4-state Potts model on the triangular lattice, with J₁, J₂, J₃, J₄ and J₅

The infinite triangular lattice consists of the integer points (x, y), with metric R² = x² + xy + y². Each site has one of 4 colours s, and H = Σ J δ(sᵢ, sⱼ), counting each pair once, with couplings labelled by symmetry class.

class | R² | example | pairs per site
1 | 1 | (0,0) to (1,0) | 3
2 | 3 | (0,0) to (1,1) | 3
3 | 4 | (0,0) to (2,0) | 3
4 | 7 | (0,0) to (2,1) | 6
5 | 9 | (0,0) to (3,0) | 3

Bound the ground-state energy per site, E₀, for (J₁, J₂, J₃, J₄, J₅) = (−4, −3, 1, 1, 1), (4, 2, 2, −1, −1) and (10, 6, 5, 2, 9).

With spatial averages P = ⟨δ(sᵢ, sⱼ)⟩, the energy per site is E = 3J₁P₁ + 3J₂P₂ + 3J₃P₃ + 6J₄P₄ + 3J₅P₅. An inequality that holds in every state of a small cluster can be averaged over all the cluster's symmetry images. That makes it a linear constraint on these moments in any configuration, periodic or not. Below, a, b, c, … are the values on a cluster's sites, in order, and brackets give the classes of their pairs. Each step adds a constraint that the last optimum violates, and minimizes E again. The steps were picked from a wider search, with the final certificate known.

For (−4, −3, 1, 1, 1), E = −12P₁ − 9P₂ + 3P₃ + 6P₄ + 3P₅. Term by term, E ≥ −21 at the moments (P₁, P₂, P₃, P₄, P₅) = (1, 1, 0, 0, 0).
On the triangle a (0,0), b (1,0), c (2,1) [ab in class 1; bc in 2; ac in 4], weights 1, −1, 1 give ⟨Σ N²⟩ = 3 − 2P₁ − 2P₂ + 2P₄ ≥ 1, or L₁ = 1 − P₁ − P₂ + P₄ ≥ 0. Here N is the total weight of the sites of one colour, and 4 integers with a given sum have the least Σ N² when as equal as possible. It was −1 at the last optimum; now linear programming gives E ≥ −15 at (1, 1, 0, 1, 0).
On the straight row a (0,0), b (1,0), c (2,0) [ab, bc in 1; ac in 3], weights 1, −1, 1 give ⟨Σ N²⟩ = 3 − 4P₁ + 2P₃ ≥ 1, or L₂ = 1 − 2P₁ + P₃ ≥ 0. It was −1; now E ≥ −12 at (1, 1, 1, 1, 0).
On (0,0), (3,0), (1,1) [ac, bc in 2; ab in 5], weights 1, 1, −1 give ⟨Σ N²⟩ = 3 − 4P₂ + 2P₅ ≥ 1, or L₃ = 1 − 2P₂ + P₅ ≥ 0. It was −1; now E ≥ −21/2 at (1, 1/2, 1, 1/2, 0).
On the centred triangle a (0,0), b (3,0), c (1,1), d (0,3) [ac, bc, cd in 2; ab, ad, bd in 5], weights 1, 1, −1, 1 give ⟨Σ N²⟩ = 4 − 6P₂ + 6P₅ ≥ 1+1, or L₄ = 1 − 3P₂ + 3P₅ ≥ 0. It was −1/2; now E ≥ −10 at (1, 2/3, 1, 2/3, 1/3).
The certificate is E + 10 = 6L₁ + 3L₂ + L₄, in which no term is negative. From above, a search of periodic cells suggests colour 1 where x − y ≡ 0, 1, 2, 3, 4, 5 mod 12; otherwise colour 2 (12-site cell). Per cell 28 of 36, 24 of 36, 20 of 36, 32 of 72 and 12 of 36 pairs are alike, and the moments are (7/9, 2/3, 5/9, 4/9, 1/3), so E₀ = −10.
Relative to the ordering energy (a uniformly random configuration’s energy minus this one’s), −9/4 + 10 = 31/4, the gap went 142%, 65%, 26%, 6.5%, 0, and dropping one constraint reopens it to 65% (L₁), 39% (L₂) or 6.5% (L₄). The simpler choice of colour 1 everywhere has moments (1, 1, 1, 1, 1), so the certificate's nonzero term is L₄ = 1, and it lies 1 above the lower bound.

For (4, 2, 2, −1, −1), E = 12P₁ + 6P₂ + 6P₃ − 6P₄ − 3P₅. With L₁ to L₄, E ≥ −9 at (0, 0, 0, 1, 1).
On (0,0), (3,0), (0,2) [ac in 3; bc in 4; ab in 5], weights 1, −1, 1 give ⟨Σ N²⟩ = 3 + 2P₃ − 2P₄ − 2P₅ ≥ 1, or L₅ = 1 + P₃ − P₄ − P₅ ≥ 0. It was −1; now E ≥ −6 at (0, 0, 0, 1, 0).
On (1,0), (3,1), (0,2) [ac in 2; ab, bc in 4], weights 1, −1, 1 give ⟨Σ N²⟩ = 3 + 2P₂ − 4P₄ ≥ 1, or L₆ = 1 + P₂ − 2P₄ ≥ 0. It was −1; now E ≥ −9/2 at (0, 0, 0, 1/2, 1/2).
On a (1,−1), b (0,0), c (3,0), d (0,1) [ab, bd in 1; ad in 2; ac, cd in 4; bc in 5], weights 1, 1, −1, 1 give ⟨Σ N²⟩ = 4 + 4P₁ + 2P₂ − 4P₄ − 2P₅ ≥ 1+1, or L₇ = 1 + 2P₁ + P₂ − 2P₄ − P₅ ≥ 0. It was −1/2; now E ≥ −3 at (0, 0, 0, 1/2, 0).
On the regular hexagon a (1,0), b (2,0), c (0,1), d (2,1), e (0,2), f (1,2) [ab, ac, bd, ce, df, ef in 1; ad, ae, bc, bf, cf, de in 2; af, be, cd in 3], unit weights give ⟨Σ N²⟩ = 6 + 12P₁ + 12P₂ + 6P₃ ≥ 4+4+1+1, or L₈ = −2 + 6P₁ + 6P₂ + 3P₃ ≥ 0. It was −2; now E ≥ −2 at (0, 1/3, 0, 2/3, 0).
On a (0,−1), b (−1,0), c (2,0), d (1,1), e (0,2) [ab, cd, de in 1; ce in 3; ac, ad, bd, be in 4; ae, bc in 5], weights −1, −1, 1, 1, 1 give ⟨Σ N²⟩ = 5 + 6P₁ + 2P₃ − 8P₄ − 4P₅ ≥ 1, or L₉ = 2 + 3P₁ + P₃ − 4P₄ − 2P₅ ≥ 0. It was −2/3; now E ≥ −1 at (0, 1/3, 0, 1/2, 0).
On the centred hexagon a (1,0), b (2,0), c (0,1), d (1,1), e (2,1), f (0,2), g (1,2) [ab, ac, ad, bd, be, cd, cf, de, df, dg, eg, fg in 1; ae, af, bc, bg, cg, ef in 2; ag, bf, ce in 3], unit weights give ⟨Σ N²⟩ = 7 + 24P₁ + 12P₂ + 6P₃ ≥ 4+4+4+1, or L₁₀ = −1 + 4P₁ + 2P₂ + P₃ ≥ 0. It was −1/3; now E ≥ −3/4 at (1/6, 1/6, 0, 7/12, 1/12).
On a (0,−1), b (−1,0), c (0,0), d (2,0), e (1,1), f (0,2) [ab, ac, bc, de, ef in 1; ce in 2; cd, cf, df in 3; ad, ae, be, bf in 4; af, bd in 5], weights −1, −1, 1, 1, 1, 1 give ⟨Σ N²⟩ = 6 + 2P₁ + 2P₂ + 6P₃ − 8P₄ − 4P₅ ≥ 1+1, or L₁₁ = 2 + P₁ + P₂ + 3P₃ − 4P₄ − 2P₅ ≥ 0. It was −1/6; now E ≥ −7/12 at (1/6, 1/9, 1/9, 5/9, 7/36).
The certificate is E + 7/12 = (1/12)L₈ + (1/2)L₉ + (9/4)L₁₀ + L₁₁. Take colour 1 where 2x − y ≡ 0, 1 mod 8; colour 2 for 3, 4; colour 3 for 6, 7; otherwise colour 4 (8-site cell). Per cell 4 of 24, 4 of 24, 0 of 24, 24 of 48 and 4 of 24 pairs are alike, and the moments are (1/6, 1/6, 0, 1/2, 1/6), so −7/12 ≤ E₀ ≤ −1/2. The gap, (1/2)·(1/6) = 1/12, comes from L₉ = 1/6. The search did not close it.
Relative to the ordering energy, 15/4 + 1/2 = 17/4, the gap went 200%, 129%, 94%, 59%, 35%, 12%, 5.9%, 2.0%, and dropping one constraint widens it to 2.4% (L₈), 8.4% (L₉), 12% (L₁₀) or 5.9% (L₁₁). The simpler choice of colour 1 where 2x − y ≡ 0 mod 7; colour 2 for 3, 5; colour 3 for 1, 6; otherwise colour 4 (7-site √7×√7 cell) has moments (1/7, 1/7, 1/7, 4/7, 1/7), so the certificate's nonzero terms are L₈ = 1/7 and L₁₁ = 1/7, and it lies (1/12)·(1/7) + 1/7 = 13/84 above the lower bound.

For (10, 6, 5, 2, 9), E = 30P₁ + 18P₂ + 15P₃ + 12P₄ + 27P₅. With L₁ to L₁₁, E ≥ 8 at (1/6, 1/6, 0, 0, 0).
On a (0,0), b (1,0), c (3,0), d (1,1), e (0,3) [ab, bd in 1; ad, cd, de in 2; bc in 3; be in 4; ac, ae, ce in 5], unit weights give ⟨Σ N²⟩ = 5 + 4P₁ + 6P₂ + 2P₃ + 2P₄ + 6P₅ ≥ 4+1+1+1, or L₁₂ = −1 + 2P₁ + 3P₂ + P₃ + P₄ + 3P₅ ≥ 0. It was −1/6; now E ≥ 33/4 at (1/8, 1/4, 0, 0, 0).
On a (0,0), b (1,0), c (2,0), d (3,0), e (0,3) [ab, bc, cd in 1; ac, bd in 3; be, ce in 4; ad, ae, de in 5], unit weights give ⟨Σ N²⟩ = 5 + 6P₁ + 4P₃ + 4P₄ + 6P₅ ≥ 4+1+1+1, or L₁₃ = −1 + 3P₁ + 2P₃ + 2P₄ + 3P₅ ≥ 0. It was −5/8; now E ≥ 32/3 at (1/6, 5/36, 1/18, 7/36, 0).
On a (0,−1), b (1,−1), c (−1,0), d (0,0), e (1,0), f (2,0), g (−1,1), k (0,1), l (0,2) [ab, ac, ad, bd, be, cd, cg, de, dg, dk, ef, ek, gk, kl in 1; ae, ag, bc, bf, bk, ck, eg, el, fk, gl in 2; ak, bg, ce, df, dl, fl in 3; af, bl, cl, fg in 4; al, cf in 5], unit weights give ⟨Σ N²⟩ = 9 + 28P₁ + 20P₂ + 12P₃ + 8P₄ + 4P₅ ≥ 9+4+4+4, or L₁₄ = −3 + 7P₁ + 5P₂ + 3P₃ + 2P₄ + P₅ ≥ 0. It was −7/12; now E ≥ 62/5 at (1/3, 2/15, 0, 0, 0).
On a (0,0), b (1,0), c (2,0), d (3,0), e (0,1), f (1,1), g (2,1), k (0,2), l (1,2), m (0,3) [ab, ae, bc, be, bf, cd, cf, cg, dg, ef, ek, fg, fk, fl, gl, kl, km, lm in 1; af, bg, bk, ce, cl, df, el, fm, gk in 2; ac, ak, bd, bl, ck, dl, eg, em, gm in 3; ag, al, bm, cm, de, dk in 4; ad, am, dm in 5], unit weights give ⟨Σ N²⟩ = 10 + 36P₁ + 18P₂ + 18P₃ + 12P₄ + 6P₅ ≥ 9+9+4+4, or L₁₅ = −8 + 18P₁ + 9P₂ + 9P₃ + 6P₄ + 3P₅ ≥ 0. It was −4/5; now E ≥ 27/2 at (2/9, 1/18, 7/18, 0, 0).
On a (1,−1), b (2,−1), c (0,0), d (1,0), e (2,0), f (−1,1), g (0,1), k (2,1), l (0,2), m (1,2) [ab, ac, ad, bd, be, cd, cf, cg, de, dg, ek, fg, gl, km, lm in 1; ae, ag, bc, df, dk, dl, eg, em, fl, gm, kl in 2; af, bg, bk, ce, cl, dm, el, gk in 3; ak, al, bf, bl, bm, ck, cm, ef, fm in 4; am, fk in 5], unit weights give ⟨Σ N²⟩ = 10 + 30P₁ + 22P₂ + 16P₃ + 18P₄ + 4P₅ ≥ 9+9+4+4, or L₁₆ = −8 + 15P₁ + 11P₂ + 8P₃ + 9P₄ + 2P₅ ≥ 0. It was −17/18; now E ≥ 14 at (1/3, 0, 0, 1/3, 0).
The certificate is E − 14 = (6/11)L₁₄ + L₁₅ + (6/11)L₁₆ + (3/11)P₂ + (246/11)P₅. Take colour 1 at (0,0), (1,2), (1,3); colour 2 at (1,0), (3,1), (0,3); colour 3 at (2,0), (3,0), (2,1); otherwise colour 4, with periods (2,2), (−2,4) (12-site 2√3×2√3 cell). Per cell 12 of 36, 0 of 36, 0 of 36, 24 of 72 and 0 of 36 pairs are alike, which matches the optimum, so E₀ = 14.
Relative to the ordering energy, 51/2 − 14 = 23/2, the gap went 52%, 50%, 29%, 14%, 4.3%, 0, and dropping one constraint reopens it to 0.79% (L₁₄), 9.5% (L₁₅) or 4.3% (L₁₆). The simpler choice of colour 1 at (0,0); colour 2 at (1,0); colour 3 at (0,1); otherwise colour 4, with periods (2,0), (0,2) (4-site 2×2 cell) has moments (0, 0, 1, 0, 0), so the certificate's nonzero term is L₁₅ = 1, and it lies 1 above the lower bound.

The searches whose results were kept took 0.6 s.